Anderson's cluster bound for the Ising model in a tilted field on the infinite body-centred cubic lattice

Each site is bonded to its eight nearest neighbours. With Pauli matrices, H = Σ J ZᵢZⱼ − Σ h Xᵢ − Σ b Zᵢ. Enclose the ground-state energy per site, e₀, for
  J = −1; h = 4; b = 1

Bounds are rounded outwards (lower ones down, upper ones up). Percentages come from the rounded numbers as printed.

The lattice contains a star with six arms, with bonds 1–2, 1–3, 1–4, 1–5, 1–6, 1–7. Let K be the same model on this cluster, with J = −6; h = 12 on site 1 and 4 elsewhere; b = 3 on site 1 and 1 elsewhere. Its couplings total ΣJ = −36, Σh = 36, Σb = 9, which is what H has for 9 sites, counting half of each bond at a site. The lattice's symmetries reach every site and every bond, so all copies of K add up to a multiple of H. Hence e₀ is at least K's lowest level divided by that number of sites.

No off-diagonal element is positive, so by Perron–Frobenius some ground state is nonnegative and has every symmetry. Up to the site permutations (2 3 4 5 6 7) and (2 3), the amplitudes (with their weights) are ψ₁ on ↑↑↑↑↑↑↑ (1), ψ₂ on ↓↑↑↑↑↑↑ (1), ψ₃ on ↑↓↑↑↑↑↑ (6), ψ₄ on ↓↓↑↑↑↑↑ (6), ψ₅ on ↑↓↓↑↑↑↑ (15), ψ₆ on ↓↓↓↑↑↑↑ (15), ψ₇ on ↑↓↓↓↑↑↑ (20), ψ₈ on ↓↓↓↓↑↑↑ (20), ψ₉ on ↑↓↓↓↓↑↑ (15), ψ₁₀ on ↓↓↓↓↓↑↑ (15), ψ₁₁ on ↑↓↓↓↓↓↑ (6), ψ₁₂ on ↓↓↓↓↓↓↑ (6), ψ₁₃ on ↑↓↓↓↓↓↓ (1), ψ₁₄ on ↓↓↓↓↓↓↓ (1). The weight w counts the configurations that share an amplitude. K is symmetric for the squared norm Σ wψ², and ⟨K⟩ = Σ wψ(Kψ)/Σ wψ². On the amplitudes, K acts as
  (Kψ)₁ = −45ψ₁ − 12ψ₂ − 24ψ₃
  (Kψ)₂ = −12ψ₁ + 33ψ₂ − 24ψ₄
  (Kψ)₃ = −4ψ₁ − 31ψ₃ − 12ψ₄ − 20ψ₅
  (Kψ)₄ = −4ψ₂ − 12ψ₃ + 23ψ₄ − 20ψ₆
  (Kψ)₅ = −8ψ₃ − 17ψ₅ − 12ψ₆ − 16ψ₇
  (Kψ)₆ = −8ψ₄ − 12ψ₅ + 13ψ₆ − 16ψ₈
  (Kψ)₇ = −12ψ₅ − 3ψ₇ − 12ψ₈ − 12ψ₉
  (Kψ)₈ = −12ψ₆ − 12ψ₇ + 3ψ₈ − 12ψ₁₀
  (Kψ)₉ = −16ψ₇ + 11ψ₉ − 12ψ₁₀ − 8ψ₁₁
  (Kψ)₁₀ = −16ψ₈ − 12ψ₉ − 7ψ₁₀ − 8ψ₁₂
  (Kψ)₁₁ = −20ψ₉ + 25ψ₁₁ − 12ψ₁₂ − 4ψ₁₃
  (Kψ)₁₂ = −20ψ₁₀ − 12ψ₁₁ − 17ψ₁₂ − 4ψ₁₄
  (Kψ)₁₃ = −24ψ₁₁ + 39ψ₁₃ − 12ψ₁₄
  (Kψ)₁₄ = −24ψ₁₂ − 12ψ₁₃ − 27ψ₁₄
For any positive ψ, the lowest level is a weighted average of the entry-by-entry ratios Kψ/ψ, as the overlap of ψ with that nonnegative ground state shows. So the least ratio is a lower bound (Barta). ψ = (96, 15, 28, 6, 9, 3, 4, 2, 2, 2, 1, 2, 1, 3) gives Kψ = (−5172, −801, −1504, −318, −477, −149, −168, −102, −74, −86, −43, −98, −21, −141), so e₀ ≥ (−431/8)/9 = −431/72 ≥ −5.9862.

For an upper bound, give every site the unnormalized amplitudes (9, 2) on ↑, ↓, with ⟨Z⟩ = 77/85 and ⟨X⟩ = 36/85. With 4 bonds per site, e₀ ≤ −4·(77/85)·(77/85) − 4·(36/85) − 77/85 ≤ −5.8824.

Hence −5.9862 ≤ e₀ ≤ −5.8824, a gap of 1.8% of the trial energy's depth below the spectrum's mean (at 0).